Which operators carry a lower bound: 6 electrons in 6 orbitals of the penta-2,4-dieniminium ion with its H7–C1–C2–C3 dihedral at 100°

The penta-2,4-dieniminium ion (C₅H₈N⁺, SMILES C=C/C=C/C=[NH2+], with its heavy atoms numbered from the left), turned about its C1–C2 bond so that the dihedral H7–C1–C2–C3 is 100° (from 180°). Bond lengths in Å: C1–C2 1.34; C2–C3 1.42; C2–H9 1.08. We keep 6 electrons in 6 delocalized RHF/6-31G orbitals, named by their main parts, and freeze the other 38. Filled in the mean field: 1 = σ(C1–C2) + σ(C2–H9), 2 = σ(C1–C2) − σ(C2–H9), 3 = π(C1–C2–C3). Empty: 4 = π*(C1–C2), 5 = σ*(C2–H9), 6 = σ*(C1–C2).

Let a_p and b_p remove an up and a down electron from orbital p, and E_pq = a_p†a_q + b_p†b_q. Then H = Σ h_pq E_pq + ½ Σ (pq|rs) (E_pq E_rs − δ_qr E_ps) is defined by these rounded integrals, with h_pq = h_qp and (pq|rs) = (qp|rs) = (rs|pq). Any others are set to zero. That can drop small repulsion integrals, apart from their mean field, which we add to h. With that and the rounding, this H is only a model of the active space. Energies are in millihartree.
h11 = −3552, h22 = −3070, h33 = −2567, h44 = −2352, h55 = −2209, h66 = −2243, h12 = −43, h13 = −37, h14 = −7, h15 = −225, h16 = 186, h23 = −19, h24 = −43, h25 = 289, h26 = 136, h34 = 137, h45 = 1, h56 = 43
(11|11) = 694, (11|22) = 491, (11|33) = 440, (11|44) = 475, (11|55) = 488, (11|66) = 625, (22|22) = 593, (22|33) = 397, (22|44) = 365, (22|55) = 576, (22|66) = 484, (33|33) = 412, (33|44) = 366, (33|55) = 386, (33|66) = 442, (44|44) = 483, (44|55) = 356, (44|66) = 477, (55|55) = 616, (55|66) = 469, (66|66) = 643
(12|12) = 91, (13|13) = 45, (14|14) = 32, (15|15) = 55, (16|16) = 104, (23|23) = 21, (24|24) = 33, (25|25) = 116, (26|26) = 61, (34|34) = 75, (35|35) = 21, (36|36) = 18, (45|45) = 32, (46|46) = 30, (56|56) = 48
(11|12) = 71, (11|13) = 20, (11|15) = 48, (11|16) = −15, (11|25) = −90, (11|45) = −21, (11|56) = −64, (22|12) = −59, (22|14) = −16, (22|15) = 35, (22|16) = −51, (22|23) = 19, (22|24) = 43, (22|26) = −33, (22|34) = −47, (22|45) = 34, (22|56) = 39, (33|12) = 15, (33|15) = 38, (33|16) = −34, (33|25) = −66, (33|26) = −36, (33|34) = −44, (44|12) = 55, (44|16) = 48, (44|24) = −32, (44|25) = −50, (44|26) = 22, (44|34) = 60, (44|35) = −18, (44|45) = −38, (44|56) = −44, (55|12) = −76, (55|15) = 49, (55|16) = −66, (55|23) = 21, (55|24) = 55, (55|26) = −19, (55|34) = −48, (55|35) = 16, (55|45) = 37, (55|46) = 20, (55|56) = 33, (66|12) = 75, (66|15) = 32, (66|16) = −17, (66|24) = −18, (66|25) = −98, (66|26) = −33, (66|45) = −23, (66|56) = −37
(12|15) = −22, (12|16) = 31, (12|23) = −17, (12|24) = −38, (12|25) = −31, (12|34) = 30, (12|45) = −24, (12|46) = −19, (12|56) = −34, (13|45) = −20, (13|46) = 23, (14|35) = −15, (14|36) = 16, (14|46) = 15, (15|16) = −45, (15|25) = −48, (15|26) = −24, (15|34) = −32, (16|24) = −21, (16|26) = 52, (16|34) = 60, (16|45) = −20, (16|56) = −24, (24|25) = 27, (24|34) = −19, (24|46) = 17, (24|56) = 19, (25|26) = 38, (25|34) = 17, (25|45) = 32, (25|56) = 26, (26|34) = 43, (26|56) = −24, (34|45) = −23, (34|56) = −26, (45|56) = 24

E₀ is the lowest energy of this finite-basis H for 6 electrons with total spin 0. ⟨H⟩ is linear in the moments γ_pq = ⟨E_pq⟩ and Γ(pq|rs) = ⟨E_pq E_rs⟩ − δ_qr γ_ps, the spin-free one- and two-electron reduced density matrices (RDMs). As H is real, we can take the state to be real, with γ_pq = γ_qp and Γ(pq|rs) = Γ(rs|pq) = Γ(qp|sr). Minimizing ⟨H⟩ over all values of the moments that meet a chosen set of necessary conditions is a semidefinite program, and gives a lower bound (the variational 2-RDM method, or bootstrap).

Our operators are the excitations E_pq, the triplet excitations M_pq = √6 b_p†a_q, the singlet pairs S_pq = b_q a_p + b_p a_q, the triplet pairs T_pq = √6 a_q a_p, the hole pairs S† and T†, and c_p = √2 a_p and c†. The square roots only clear fractions. Averaging a state over all directions of its spin leaves γ and Γ unchanged, so we always do so, for trial states too. Then γ and Γ determine the averages of our operators' products. Normal ordering gives
⟨M_pq†M_rs⟩ = 3δ_pr γ_qs − Γ(qp|rs) − 2Γ(qs|rp)
⟨S_pq†S_rs⟩ = Γ(pr|qs) + Γ(ps|qr)
⟨T_pq†T_rs⟩ = Γ(pr|qs) − Γ(ps|qr)

The N-representability conditions that we impose are:
- Sum rules, two for the number of electrons and one for the total spin: Σ γ_pp = 6, Σ_r Γ(pq|rr) = 5γ_pq and Σ_r Γ(pr|rq) = −γ_pq.
- Box bounds: 0 ≤ γ_pp ≤ 2, 0 ≤ Γ(pp|qq) ≤ 4, and any other γ is within ±1 and Γ within ±2.
- ⟨A†A⟩ ≥ 0 for each single operator A above.
- The square O†O has ⟨O†O⟩ ≥ 0 for every real combination O of the operators in a chosen basis, so that their moment matrix ⟨A†B⟩ is positive semidefinite. It has a block for each type of operator, and the constant 1 counts as type E. Complete blocks give the P (S, T), Q (S†, T†) and G (E, M) conditions.

This H is small enough to diagonalize, so we do that first. To make a trial state, we take the main kets of the exact lowest state, and optimize and round their amplitudes. This trial state, which we don't normalize, gives an upper bound. In its kets, pq creates the singlet pair a_p†b_q† + a_q†b_p†, and pp creates a_p†b_p†.
ψ = 200|11 22 33⟩ − 31|11 22 44⟩ + 17|11 22 34⟩ − 13|11 33 55⟩ − 7|22 33 66⟩ − 5|11 26 34⟩ − 5|11 33 44⟩ − 5|11 33 45⟩ − 5|11 33 66⟩ − 5|12 33 55⟩ − 4|11 23 44⟩ − 4|11 33 56⟩ + 4|12 33 66⟩ − 4|16 22 34⟩ − 4|22 33 55⟩ + 4|22 33 56⟩ − 3|13 22 45⟩ + 3|13 22 46⟩ − 3|22 33 44⟩ − 2|11 25 34⟩ + 2|11 26 44⟩ + 2|11 44 55⟩ − 2|16 22 33⟩ + 2|16 22 44⟩ + 2|16 24 33⟩ − |11 34 55⟩ + |15 22 34⟩ + |15 26 33⟩ + |22 44 66⟩
Its energy is U ≈ −11732.220, and its correlation energy, counted from its first ket, is 51. The orbitals hold 1.99, 1.98, 1.93, 0.07, 0.02 and 0.01 electrons. By the gap we mean U minus the lower bound, and by a gain or loss a rise or fall of the lower bound. We also use E₀ to judge our progress and decide when to stop.

We start with all 157 operators in the basis. The bound is then −11739.86, and the gap is 7.64. Adding the T1 and T2 conditions as well, ⟨O†O + OO†⟩ ≥ 0 for every cubic O, would leave 2.313. The question is which of our operators the bound needs, if we let the gap grow to a limit of about 32. Choices are made before rounding, and ties or very near ties are broken arbitrarily. Gains, losses and computed bounds follow from the rounded gaps, so a very small gain or loss shows as zero. Moments, matrix entries, weights and other diagnostics are each rounded from unrounded values, so they can disagree in the last digits, or show as zero when small. Numbers are computed in floating point unless they are called proved. Proved bounds are rounded outwards, and the windows between them come from the printed numbers, as do percentages. By the minimizer we mean the optimal moments, taken near their analytic centre if they aren't unique.

Leaving aside the smallest blocks:
block | operators | gap without it | gap with no other block
E | 37 | 134.8 | 74.3
M | 36 | 12.84 | 800
S | 21 | 10.18 | 5911
S† | 21 | 10.14 | 5750
T | 15 | 8.19 | 16361
T† | 15 | 7.73 | 16337

The dual solution is a certificate: it writes ⟨H⟩ as the bound plus nonnegative terms, such as weighted squares. A term's slack is its value in ψ, so the slacks add up to the gap and show where the bound, or ψ, falls short. In a tight certificate, an operator's square can therefore have a large weight only if the operator nearly annihilates ψ. A certificate's split into squares isn't unique, so squares that we quote in different places can come from different splits.

These are some of the certificate's main squares:
weight | operator | slack
387 | E16 + 0.44 E26 − 0.38 E15 + 0.54 + … | 1.0
300 | E25 + 0.41 E26 − 0.39 E15 − 0.43 + … | 0.5
169 | E55 + 0.96 E22 − 0.73 E12 − 2.72 + … | 0.7
74 | S55 + 0.34 S56 + 0.28 S66 + 0.24 S45 + … | 0.4
62 | M16 − 0.54 M15 + 0.5 M26 + 0.3 M34 + … | 0.3
59 | M66 + 0.98 M11 + 0.88 M33 + 0.71 M44 + … | 0.6
49 | E44 + 0.9 E33 + 0.71 E56 − 2.31 + … | 0.5
45 | S11† + 0.83 S22† + 0.36 S33† + 0.13 S13† + … | 0.2
Since E16 puts an electron into the nearly full orbital 1, it nearly annihilates ψ, and its square averages to only 0.011 there.
Since E25 takes an electron from the nearly empty σ*(C2–H9), it nearly annihilates ψ, and its square averages to only 0.012 there.
The sum M33 + M44 is √6 times the spin-lowering operator of π(C1–C2–C3) and π*(C1–C2) together, whose spins largely cancel: its square averages to 0.017 in ψ, against 0.066 for M33 alone.

We first remove the whole of blocks T†, c and c†, which leaves a gap of 7.73. We then try removing each operator in turn, and drop E11, M13, M14, M55, S14, S26, S36, S14†, S26†, S35†, T12, T13, T14, T23, T36, T45, T46 and T56, which add little. That leaves a gap of 7.89. From here we remove one operator at a time. Removing an operator is like adding an infinite ε to its diagonal entry in the moment matrix. As ε grows, the bound falls at the rate Z, the operator's diagonal entry in the certificate's Gram matrix. But Z shrinks as other operators take over, at first over the range r = −Z/(dZ/dε). So Zr is a rough guide to the loss. It is usually too low, and far too low if the others can't take over fully. One extra solve gives Z and r for every operator, from the interior-point solver's Hessian on the central path at a barrier weight of gap/200. The first time, we try every removal by solving again. After that we try the four with the least Zr, five at random, and those that lost least when last tried. We take the one that loses least, and the tables show it with a random sample of the others that we tried.

Next we remove these, with the gap after each: S15† → 7.92; S23† → 7.94; S36† → 7.97; S16† → 8.00; S25† → 8.03; S24† → 8.05; S46† → 8.09; M31 → 8.13; T35 → 8.18; M53 → 8.23; S13 → 8.28; S34† → 8.34.

With 100 operators left, the gap is 8.34. We try 10 removals, and show 8.
operator | Z | r | Zr | loss
E62 | 1.9 | 1.7 | 3.2 | 6.02
M24 | 8.9 | 0.043 | 0.38 | 0.64
M43 | 0.69 | 1.7 | 1.2 | 2.53
M61 | 0.36 | 2.7 | 1.0 | 1.87
M63 | 0.027 | 2.7 | 0.073 | 0.07
S35 | 6.8 | 0.014 | 0.10 | 0.07
S46 | 4.9 | 0.016 | 0.078 | 0.12
T24 | 0.35 | 0.18 | 0.063 | 0.07
We remove T24.
The new minimizer has Γ(24|53) = −0.0040 (−0.0005 in ψ; coefficient 0 in ⟨H⟩) and Γ(13|64) = −0.005 (−0.001 in ψ; coefficient 46 in ⟨H⟩, counting every term with this moment). For A = T25, B = T34, C = T16 and D = T24,
⟨A†A⟩ = Γ(22|55) − Γ(25|52) = 0.0128
⟨A†B⟩ = Γ(23|54) − Γ(24|53) = 0.0052, ⟨B†B⟩ = Γ(33|44) − Γ(34|43) = 0.0161
⟨A†C⟩ = Γ(12|65) − Γ(15|62) = 0.0121, ⟨B†C⟩ = Γ(13|64) − Γ(14|63) = −0.0056, ⟨C†C⟩ = Γ(11|66) − Γ(16|61) = 0.0198
⟨A†D⟩ = Γ(22|45) − Γ(24|52) = −0.0119, ⟨B†D⟩ = Γ(23|44) − Γ(24|43) = 0.030, ⟨C†D⟩ = Γ(12|64) − Γ(14|62) = 0.000, ⟨D†D⟩ = Γ(22|44) − Γ(24|42) = 0.224
So O = A − 0.8B − 0.7C + 0.2D has ⟨O†O⟩ = −0.0041, against 0.015 in ψ.

Next we remove M64, which leaves a gap of 8.48.

With 98 operators left, the gap is 8.48. We try 10 removals, and show 8.
operator | Z | r | Zr | loss
M23 | 2.2 | 0.037 | 0.081 | 0.10
M54 | 0.56 | 0.18 | 0.10 | 0.12
M62 | 0.15 | 3.2 | 0.48 | 0.76
M63 | 0.023 | 3.4 | 0.078 | 0.07
S15 | 20 | 0.0094 | 0.19 | 0.24
S23 | 0.089 | 1.0 | 0.089 | 0.07
S35 | 7.0 | 0.013 | 0.091 | 0.07
S46 | 4.8 | 0.018 | 0.086 | 0.14
We remove S35, which takes a singlet pair from π(C1–C2–C3) and σ*(C2–H9).

Next we remove S23, which leaves a gap of 8.60.

With 96 operators left, the gap is 8.60. We try 10 removals, and show 5.
operator | Z | r | Zr | loss
M12 | 14 | 0.034 | 0.48 | 0.76
M63 | 0.025 | 3.3 | 0.083 | 0.08
S24 | 2.2 | 0.065 | 0.14 | 0.13
S46 | 5.3 | 0.019 | 0.10 | 0.18
S11† | 57 | 0.025 | 1.4 | 2.15
We remove M63, which moves an electron from π(C1–C2–C3) to σ*(C1–C2) and flips its spin.

With 95 operators left, the gap is 8.68. We try 11 removals, and show 7.
operator | Z | r | Zr | loss
E25 | 254 | 0.025 | 6.4 | 6.93
M15 | 24 | 0.030 | 0.72 | 1.94
M16 | 44 | 0.016 | 0.70 | 3.51
M23 | 2.4 | 0.040 | 0.10 | 0.14
M54 | 0.58 | 0.19 | 0.11 | 0.13
S46 | 5.5 | 0.019 | 0.10 | 0.18
S56† | 0.17 | 1.0 | 0.17 | 0.17
We remove M54, which moves an electron from π*(C1–C2) to σ*(C2–H9) and flips its spin.

Next we remove T34, which leaves a gap of 8.91.

With 93 operators left, the gap is 8.91. We try 11 removals, and show 6.
operator | Z | r | Zr | loss
E13 | 96 | 0.028 | 2.7 | 1.46
M22 | 15 | 0.0075 | 0.11 | 0.23
S16 | 12 | 0.011 | 0.13 | 0.20
S66 | 33 | 0.015 | 0.50 | 1.44
S13† | 6.5 | 0.015 | 0.10 | 0.12
S45† | 0.16 | 1.0 | 0.16 | 0.11
We remove S45†, which puts a singlet pair into π*(C1–C2) and σ*(C2–H9).

Next we remove S13†, which leaves a gap of 9.12.

With 91 operators left, the gap is 9.12. We try 11 removals, and show 7.
operator | Z | r | Zr | loss
M22 | 15 | 0.0091 | 0.14 | 0.30
M23 | 3.0 | 0.039 | 0.12 | 0.16
M35 | 7.2 | 0.042 | 0.30 | 0.39
M44 | 33 | 0.020 | 0.66 | 1.10
M56 | 8.5 | 0.038 | 0.32 | 0.56
S46 | 4.8 | 0.016 | 0.077 | 0.11
S56† | 0.14 | 1.0 | 0.14 | 0.15
We remove S46, which takes a singlet pair from π*(C1–C2) and σ*(C1–C2).

Next we remove these, with the gap after each: M23 → 9.37; S56† → 9.53; S56 → 9.66; M45 → 9.82; S12† → 9.85; M32 → 9.98; M46 → 10.25.

With 83 operators left, the gap is 10.25. We try 10 removals, and show 6.
operator | Z | r | Zr | loss
E14 | 86 | 0.041 | 3.5 | 2.43
M21 | 3.7 | 0.052 | 0.19 | 0.24
S16 | 19 | 0.015 | 0.29 | 0.51
S24 | 3.3 | 0.087 | 0.29 | 0.28
S25 | 30 | 0.0074 | 0.22 | 0.37
S44† | 0.69 | 1.5 | 1.0 | 1.85
We remove M21.
The new minimizer has Γ(12|22) = −0.0056 (−0.0029 in ψ; coefficient −118 in ⟨H⟩) and Γ(12|12) = 0.0065 (0.0033 in ψ; coefficient 91 in ⟨H⟩). For A = M12, B = M22, C = M21 and D = M66,
⟨A†A⟩ = 3γ22 − 2Γ(11|22) − Γ(12|21) = 0.0349
⟨A†B⟩ = −3Γ(12|22) = 0.0168, ⟨B†B⟩ = 3γ22 − 3Γ(22|22) = 0.0214
⟨A†C⟩ = −3Γ(12|12) = −0.0196, ⟨B†C⟩ = 3γ12 − 3Γ(12|22) = 0.0130, ⟨C†C⟩ = 3γ11 − 2Γ(11|22) − Γ(12|21) = 0.051
⟨A†D⟩ = −Γ(12|66) − 2Γ(16|62) = −0.0149, ⟨B†D⟩ = −Γ(22|66) − 2Γ(26|62) = −0.0083, ⟨C†D⟩ = −Γ(12|66) − 2Γ(16|62) = −0.0149, ⟨D†D⟩ = 3γ66 − 3Γ(66|66) = 0.028
So O = A − 0.9B + 0.7C + 0.6D has ⟨O†O⟩ = −0.0082, against 0.033 in ψ.

Next we remove S24, which leaves a gap of 10.75.

With 81 operators left, the gap is 10.75. We try 13 removals, and show 6.
operator | Z | r | Zr | loss
E32 | 6.5 | 0.059 | 0.38 | 0.67
E42 | 1.4 | 1.9 | 2.7 | 5.75
E44 | 106 | 0.037 | 3.9 | 11.42
E61 | 2.8 | 1.7 | 4.8 | 8.44
S12 | 0.25 | 0.83 | 0.21 | 0.20
S25 | 24 | 0.010 | 0.24 | 0.34
We remove S12. That makes M52 matter more: its loss rises from 3.11 to 4.35.
The new minimizer has Γ(35|35) = −0.09 (0.00 in ψ; coefficient 21 in ⟨H⟩) and Γ(15|25) = 0.074 (0.047 in ψ; coefficient −96 in ⟨H⟩). For A = S55, B = S12, C = S22 and D = S33,
⟨A†A⟩ = 2Γ(55|55) = 0.0313
⟨A†B⟩ = 2Γ(15|25) = 0.148, ⟨B†B⟩ = Γ(11|22) + Γ(12|21) = 1.96
⟨A†C⟩ = 2Γ(25|25) = −0.281, ⟨B†C⟩ = 2Γ(12|22) = −0.01, ⟨C†C⟩ = 2Γ(22|22) = 3.94
⟨A†D⟩ = 2Γ(35|35) = −0.180, ⟨B†D⟩ = 2Γ(13|23) = 0.00, ⟨C†D⟩ = 2Γ(23|23) = 0.03, ⟨D†D⟩ = 2Γ(33|33) = 3.78
So O = A − 0.1B + 0.07C + 0.05D has ⟨O†O⟩ = −0.0069, against 0.017 in ψ.

With 80 operators left, the gap is 10.95. We try 10 removals, and show 6.
operator | Z | r | Zr | loss
M22 | 11 | 0.018 | 0.20 | 0.39
M33 | 25 | 0.029 | 0.73 | 1.02
M41 | 0.090 | 2.9 | 0.26 | 0.34
S25 | 25 | 0.010 | 0.25 | 0.36
S45 | 8.2 | 0.025 | 0.21 | 0.20
T16 | 39 | 0.018 | 0.70 | 1.03
We remove S45, which takes a singlet pair from π*(C1–C2) and σ*(C2–H9).
The new minimizer has Γ(34|45) = 0.014 (0.000 in ψ; coefficient −46 in ⟨H⟩) and Γ(13|54) = 0.010 (0.001 in ψ; coefficient −40 in ⟨H⟩). For A = S34, B = S45, C = S15 and D = S33,
⟨A†A⟩ = Γ(33|44) + Γ(34|43) = 0.0533
⟨A†B⟩ = Γ(34|45) + Γ(35|44) = 0.0202, ⟨B†B⟩ = Γ(44|55) + Γ(45|54) = 0.0235
⟨A†C⟩ = Γ(13|54) + Γ(14|53) = 0.0045, ⟨B†C⟩ = Γ(14|55) + Γ(15|54) = −0.0085, ⟨C†C⟩ = Γ(11|55) + Γ(15|51) = 0.010
⟨A†D⟩ = 2Γ(33|34) = 0.356, ⟨B†D⟩ = 2Γ(34|35) = −0.008, ⟨C†D⟩ = 2Γ(13|53) = 0.002, ⟨D†D⟩ = 2Γ(33|33) = 3.77
So O = A − B − 0.8C − 0.1D has ⟨O†O⟩ = −0.013, against 0.029 in ψ.

Next we remove these, with the gap after each: M22 → 11.49; S15 → 11.80; S34 → 11.93; S16 → 11.96; S25 → 11.99; M41 → 12.27; M65 → 12.76; M56 → 13.21; M66 → 13.37.

With 70 operators left, the gap is 13.37. We try 10 removals, and show 6.
operator | Z | r | Zr | loss
E14 | 88 | 0.060 | 5.3 | 85.4
M11 | 6.1 | 0.022 | 0.13 | 0.18
M16 | 52 | 0.074 | 3.8 | 9.82
S44 | 11 | 0.031 | 0.34 | 0.75
S33† | 6.3 | 0.047 | 0.30 | 1.19
S44† | 0.67 | 1.6 | 1.1 | 1.92
We remove M11. That makes the constant matter more: its loss rises from 33.2 to 120.8.
The new minimizer has Γ(13|31) = −1.884 (−1.917 in ψ; coefficient 45 in ⟨H⟩) and γ33 = 1.907 (1.932 in ψ). For A = M11, B = M33 and C = M34,
⟨A†A⟩ = 3γ11 − 3Γ(11|11) = 0.020
⟨A†B⟩ = −Γ(11|33) − 2Γ(13|31) = −0.035, ⟨B†B⟩ = 3γ33 − 3Γ(33|33) = 0.093
⟨A†C⟩ = −Γ(11|34) − 2Γ(13|41) = 0.008, ⟨B†C⟩ = 3γ34 − 3Γ(33|34) = −0.114, ⟨C†C⟩ = 3γ44 − 2Γ(33|44) − Γ(34|43) = 0.187
So O = A + 0.9B + 0.5C has ⟨O†O⟩ = −0.016, against 0.024 in ψ.

With 69 operators left, the gap is 13.55. We try 10 removals, and show 7.
operator | Z | r | Zr | loss
E22 | 162 | 0.052 | 8.4 | 740
E32 | 5.6 | 0.067 | 0.38 | 0.53
M12 | 3.5 | 0.060 | 0.21 | 0.25
M25 | 43 | 0.068 | 2.9 | 5.62
M36 | 10 | 0.078 | 0.78 | 1.03
S11 | 0.20 | 2.1 | 0.42 | 0.45
S33† | 6.1 | 0.049 | 0.30 | 1.15
We remove M12. That makes the constant matter more: its loss rises from 120.8 to 265.1.
The new minimizer has Γ(33|34) = 0.184 (0.162 in ψ; coefficient −88 in ⟨H⟩) and γ33 = 1.906 (1.932 in ψ). For A = M12, B = M33, C = M34 and D = M35,
⟨A†A⟩ = 3γ22 − 2Γ(11|22) − Γ(12|21) = 0.0226
⟨A†B⟩ = −Γ(12|33) − 2Γ(13|32) = −0.0134, ⟨B†B⟩ = 3γ33 − 3Γ(33|33) = 0.0902
⟨A†C⟩ = −Γ(12|43) − 2Γ(13|42) = −0.0148, ⟨B†C⟩ = 3γ34 − 3Γ(33|34) = −0.1147, ⟨C†C⟩ = 3γ44 − 2Γ(33|44) − Γ(34|43) = 0.189
⟨A†D⟩ = −Γ(12|53) − 2Γ(13|52) = 0.009, ⟨B†D⟩ = 3γ35 − 3Γ(33|35) = 0.020, ⟨C†D⟩ = 3γ45 − 2Γ(33|45) − Γ(34|53) = −0.006, ⟨D†D⟩ = 3γ55 − 2Γ(33|55) − Γ(35|53) = 0.07
So O = A + B + 0.7C − 0.3D has ⟨O†O⟩ = −0.011, against 0.054 in ψ.

Next we remove S11, which leaves a gap of 14.27.

With 67 operators left, the gap is 14.27. We try 10 removals, and show 8.
operator | Z | r | Zr | loss
E21 | 48 | 0.024 | 1.2 | 20.3
E32 | 5.9 | 0.067 | 0.40 | 0.63
E33 | 107 | 0.053 | 5.7 | 142.2
E41 | 0.85 | 1.4 | 1.2 | 1.96
E51 | 1.7 | 1.7 | 2.9 | 5.14
S44 | 8.2 | 0.033 | 0.27 | 0.61
S66 | 12 | 0.039 | 0.47 | 0.71
S33† | 8.0 | 0.041 | 0.33 | 1.49
We remove S44, which takes a singlet pair from π*(C1–C2).
The new minimizer has Γ(36|36) = −0.09 (0.00 in ψ; coefficient 18 in ⟨H⟩), Γ(46|46) = −0.006 (0.002 in ψ; coefficient 30 in ⟨H⟩), Γ(34|34) = −0.33 (−0.29 in ψ; coefficient 75 in ⟨H⟩), Γ(33|33) = 1.87, Γ(44|44) = 0.060 and Γ(66|66) = 0.010. For O = S44 + 0.9 S66 + 0.2 S33,
⟨O†O⟩ = 2Γ(44|44) + 1.62Γ(66|66) + 0.08Γ(33|33) + 3.6Γ(46|46) + 0.8Γ(34|34) + 0.72Γ(36|36) = 0.120 + 0.016 + 0.150 − 0.022 − 0.264 − 0.065 = −0.065, against 0.032 in ψ.

Next we remove S66, which leaves a gap of 15.29.

With 65 operators left, the gap is 15.29. We try 9 removals, and show 7.
operator | Z | r | Zr | loss
E24 | 64 | 0.14 | 9.0 | 57.0
E32 | 8.1 | 0.073 | 0.59 | 0.97
E65 | 30 | 0.018 | 0.54 | 96.4
E66 | 41 | 0.041 | 1.7 | 123.4
S22 | 0.16 | 1.3 | 0.21 | 0.09
S33 | 0.076 | 2.4 | 0.18 | 0.09
S55 | 17 | 0.025 | 0.43 | 0.09
We remove S22.
The new minimizer has Γ(35|35) = −0.127 (0.00 in ψ; coefficient 21 in ⟨H⟩), Γ(25|25) = −0.164 (−0.13 in ψ; coefficient 116 in ⟨H⟩), Γ(22|22) = 1.97, Γ(23|23) = 0.02, Γ(33|33) = 1.87 and Γ(55|55) = 0.0157. For O = S55 + 0.1 S22 + 0.07 S33,
⟨O†O⟩ = 2Γ(55|55) + 0.02Γ(22|22) + 0.0098Γ(33|33) + 0.4Γ(25|25) + 0.28Γ(35|35) + 0.028Γ(23|23) = 0.0314 + 0.0394 + 0.0183 − 0.0656 − 0.0356 + 0.0006 = −0.0115, against 0.030 in ψ.

Next we remove these, with the gap after each: S33 → 15.38; S55 → 15.38.

With 62 operators left, the gap is 15.38. We try 10 removals, and show 8.
operator | Z | r | Zr | loss
E23 | 44 | 0.050 | 2.2 | 2.39
E31 | 10 | 0.058 | 0.58 | 0.89
E54 | 12 | 0.19 | 2.3 | 63.6
E65 | 32 | 0.017 | 0.54 | 96.3
M26 | 35 | 0.11 | 3.9 | 7.39
M36 | 8.8 | 0.067 | 0.59 | 0.73
M42 | 0.16 | 4.0 | 0.64 | 0.97
T25 | 48 | 0.039 | 1.9 | 1.96
We remove M36, which moves an electron from σ*(C1–C2) to π(C1–C2–C3) and flips its spin.
The new minimizer has Γ(33|56) = −0.029 (0.002 in ψ; coefficient 0 in ⟨H⟩) and Γ(13|66) = 0.019 (0.000 in ψ; coefficient 0 in ⟨H⟩). For A = M36, B = M35 and C = M16,
⟨A†A⟩ = 3γ66 − 2Γ(33|66) − Γ(36|63) = 0.012
⟨A†B⟩ = 3γ56 − 2Γ(33|56) − Γ(35|63) = 0.059, ⟨B†B⟩ = 3γ55 − 2Γ(33|55) − Γ(35|53) = 0.05
⟨A†C⟩ = −2Γ(13|66) − Γ(16|63) = −0.041, ⟨B†C⟩ = −2Γ(13|56) − Γ(16|53) = 0.00, ⟨C†C⟩ = 3γ66 − 2Γ(11|66) − Γ(16|61) = 0.04
So O = A − 0.6B + 0.5C has ⟨O†O⟩ = −0.072, against 0.019 in ψ.

Next we remove these, with the gap after each: M33 → 17.01; T16 → 17.95; T15 → 18.66; T26 → 19.59; T25 → 19.59; M42 → 20.73; M35 → 21.94; E31 → 23.72.

With 53 operators left, the gap is 23.72. We try 10 removals, and show 6.
operator | Z | r | Zr | loss
E32 | 10 | 0.11 | 1.1 | 1.73
E63 | 0.74 | 1.6 | 1.2 | 2.58
E65 | 36 | 0.016 | 0.58 | 96.4
M24 | 9.2 | 0.12 | 1.1 | 2.32
M62 | 0.33 | 4.4 | 1.5 | 2.20
S11† | 25 | 0.079 | 2.0 | 94.9
We remove E32.

Next we remove these, with the gap after each: M24 → 27.36; S66† → 29.42; S55† → 31.6.

Every removal that we try now would take the gap past our limit, so we stop. A check of all the removals shows that the cheapest, of M44, would raise it to 34.0. We end with these 49 operators, for which the bound is −11763.8 and the gap is 31.6:
Block E: all but E11, E31 and E32
Block M: M15, M16, M25, M26, M34, M43, M44, M51, M52, M61, M62
Block S†: S11†, S22†, S33†, S44†

Losses don't add. Two operators that can stand in for each other lose more together than the sum, and two that need each other lose less. We try a random 40 of the 869 pairs that share an orbital or a block. These are the three that lose most relative to the sum, the two that lose least, and three more at random:
A | B | without A | without B | without both
E12 | E52 | 111.0 | 13.6 | 252.3
E13 | M51 | 296 | 3.0 | 299
E21 | E64 | 38.3 | 64.1 | 179.4
E34 | E46 | 156.4 | 174.7 | 347
E62 | E63 | 9.4 | 35.6 | 45.1
E62 | E65 | 9.4 | 112.7 | 215.9
M15 | M25 | 7.3 | 10.9 | 15.0
M16 | M61 | 13.8 | 5.3 | 16.2

The sum-of-squares certificate for the conditions that we chose, rounded to rational numbers and verified in exact arithmetic, proves E₀ ≥ −11763.9. These are some of its main squares:
weight | operator | slack
351 | E25 + 0.23 E55 + 0.23 E22 − 0.58 + … | 2.3
349 | E16 + 0.25 E26 − 0.24 E15 + 0.23 + … | 3.2
220 | E26 − 0.17 E22 − 0.15 E33 + 0.61 + … | 1.4
208 | E56 + 0.78 E22 + 0.55 E55 − 2.51 + … | 1.9
57 | M16 + 0.66 M26 − 0.6 M15 + 0.29 M25 + … | 1.2
51 | M25 − 0.41 M15 + 0.3 M26 − 0.11 M52 + … | 0.7
To see why M25 and M52 go together, note that M25|11 33 55⟩ = −M52|11 22 33⟩. These kets have amplitudes −13 and 200 in ψ, so they cancel in M25 − 0.065 M52. Its square averages to 0.010 in ψ, against 0.034 for M25 alone.

With the trial state, we have proved −11763.9 ≤ E₀ ≤ −11732.2, a window of 31.7, or 62% of ψ's correlation energy. Our earlier diagonalization gave E₀ ≈ −11734.4, so the lower bound is off by 29.5 and the upper by 2.2.